Nucleation of superconductivity at a surface in a reversing magnetic field

The linearized Ginzburg–Landau operator H = −∂²/∂x² + (−i∂/∂y − A(x))² + V(x) acts in the continuum half-plane, with ∂ψ/∂x = ½ψ at x = 0. The field B = A′ is −1 for 0 < x < 2 and 1 for x > 2, and A(0) = 0. V is −0.5 for 0 < x < 2, and otherwise 0. Enclose E, the bottom of the spectrum.

Bounds are rounded outwards (lower ones down, upper ones up), and the least values of G and the parabolas' minima are rounded down. Gaps come from the printed numbers.

Here A = −x and x − 4 in turn. For ψ = e^(iky)f(x), the potential for f is (A − k)² + V, with lowest level E(k).

From above, take f = 27 + 12x − 4x² on 0 < x < 4.5, and 0 elsewhere.
x | ∫f² | ∫f′² | ∫Af² | ∫A²f²
0 to 2 | 11402/5 | 224/3 | −36814/15 | 117032/35
2 to 4.5 | 2875/2 | 1720/3 | −43375/24 | 447875/168
The best k is ⟨A⟩ ≈ −1.1462, with energy 0.1743 + 1.6164 − 1.3138 − 0.2086 (the last from V and the boundary), so E ≤ 0.269.

At k = −1.1, for any continuous F, expanding ∫(f′ + Ff)² ≥ 0 bounds E(k) by the least of G = F′ − F² + (A + 1.1)² + V.
x | F | G | least
0 to 0.25 | −0.5 + 0.08x | 0.54 − 2.12x + 0.9936x² | 0.072
0.25 to 0.5 | −0.58 + 0.4x | 0.7736 − 1.736x + 0.84x² | 0.115
0.5 to 0.75 | −0.64 + 0.52x | 0.8204 − 1.5344x + 0.7296x² | 0.080
0.75 to 1 | −0.7 + 0.6x | 0.82 − 1.36x + 0.64x² | 0.100
1 to 1.25 | −0.7 + 0.6x | 0.82 − 1.36x + 0.64x² | 0.097
1.25 to 1.5 | −0.65 + 0.56x | 0.8475 − 1.472x + 0.6864x² | 0.080
1.5 to 1.75 | −0.53 + 0.48x | 0.9091 − 1.6912x + 0.7696x² | 0.103
1.75 to 2 | −0.18 + 0.28x | 0.9576 − 2.0992x + 0.9216x² | 0.106
2 to 2.25 | 0.86 − 0.24x | 7.4304 − 5.3872x + 0.9424x² | 0.080
2.25 to 2.5 | 0.23 + 0.04x | 8.3971 − 5.8184x + 0.9984x² | 0.091
2.5 to 2.75 | −0.17 + 0.2x | 8.5811 − 5.732x + 0.96x² | 0.078
2.75 to 3 | −0.39 + 0.28x | 8.5379 − 5.5816x + 0.9216x² | 0.087
3 to 3.25 | −0.39 + 0.28x | 8.5379 − 5.5816x + 0.9216x² | 0.086
3.25 to 3.5 | −0.26 + 0.24x | 8.5824 − 5.6752x + 0.9424x² | 0.092
above 3.5 | −2.92 + x | 0.8836 + 0.04x | 1.023
The boundary term has the right sign, as F(0) = −0.5 ≥ −0.5, so E(−1.1) ≥ 0.072, against an uncertified estimate of 0.202.

Outside −4.5 ≤ k ≤ 2.5, |A − k| ≥ 2.5 for 0 ≤ x ≤ 2. Any zero of A − k then has 2.5 magnetic lengths of uniform field on each side. Cut out with Neumann ends, that oscillator starts above 0.98|B|, and the potential is higher everywhere else, so E(k) ≥ 0.98. In between, E(k) − k² is a minimum of functions linear in k, so it's concave and lies above its chords. Fine step potentials bound E(k) at each node:
k | E(k) ≥ | parabola below E back to the last node (rounded) | its minimum
−4.5 | 9.204 | – | –
−1.7 | 0.402 | k² + 3.0564k + 2.7079 | 0.402 at −1.7
−1.2 | 0.204 | k² + 2.5040k + 1.7688 | 0.201 at −1.25
−1.12 | 0.201 | k² + 2.2825k + 1.5030 | 0.200 at −1.141
−1 | 0.211 | k² + 2.2033k + 1.4143 | 0.200 at −1.10
−0.8 | 0.261 | k² + 2.0500k + 1.2610 | 0.211 at −1
0 | 0.896 | k² + 1.5938k + 0.8960 | 0.260 at −0.80
1.2 | 0.999 | k² − 1.1142k + 0.8960 | 0.585 at 0.56
2.5 | 0.999 | k² − 3.7000k + 3.9990 | 0.576 at 1.85
The weakest stretch, −1.2 to −1.12, gives E ≥ 0.200.

Finite elements at k = −1.129 give E ≤ 0.20180. Adding nodes where the bound is weakest, with each E(k) bounded to five places:
nodes | weakest k | lower | gap/max abs(B) | seconds
2 | −0.41 | −7.5 | 7.7 | 0.5
4 | 1.23 | −0.62 | 0.82 | 0.8
7 | −0.84 | 0.186 | 0.016 | 1
11 | −1.13 | 0.20168 | 1.2e-4 | 2
With 11 nodes, the parabolas stay above the unrounded upper bound outside [−1.2, −1.1], so any minimizing k lies there.

At k = −1.129, ⟨x⟩ ≈ 1.48, ⟨(A − k)²⟩ ≈ 0.293 and E″ ≈ 1.1, and the regions hold 0.7378 and 0.2622 of the state (uncertified). The band dips at least 0.798 below the bulk Landau level 1.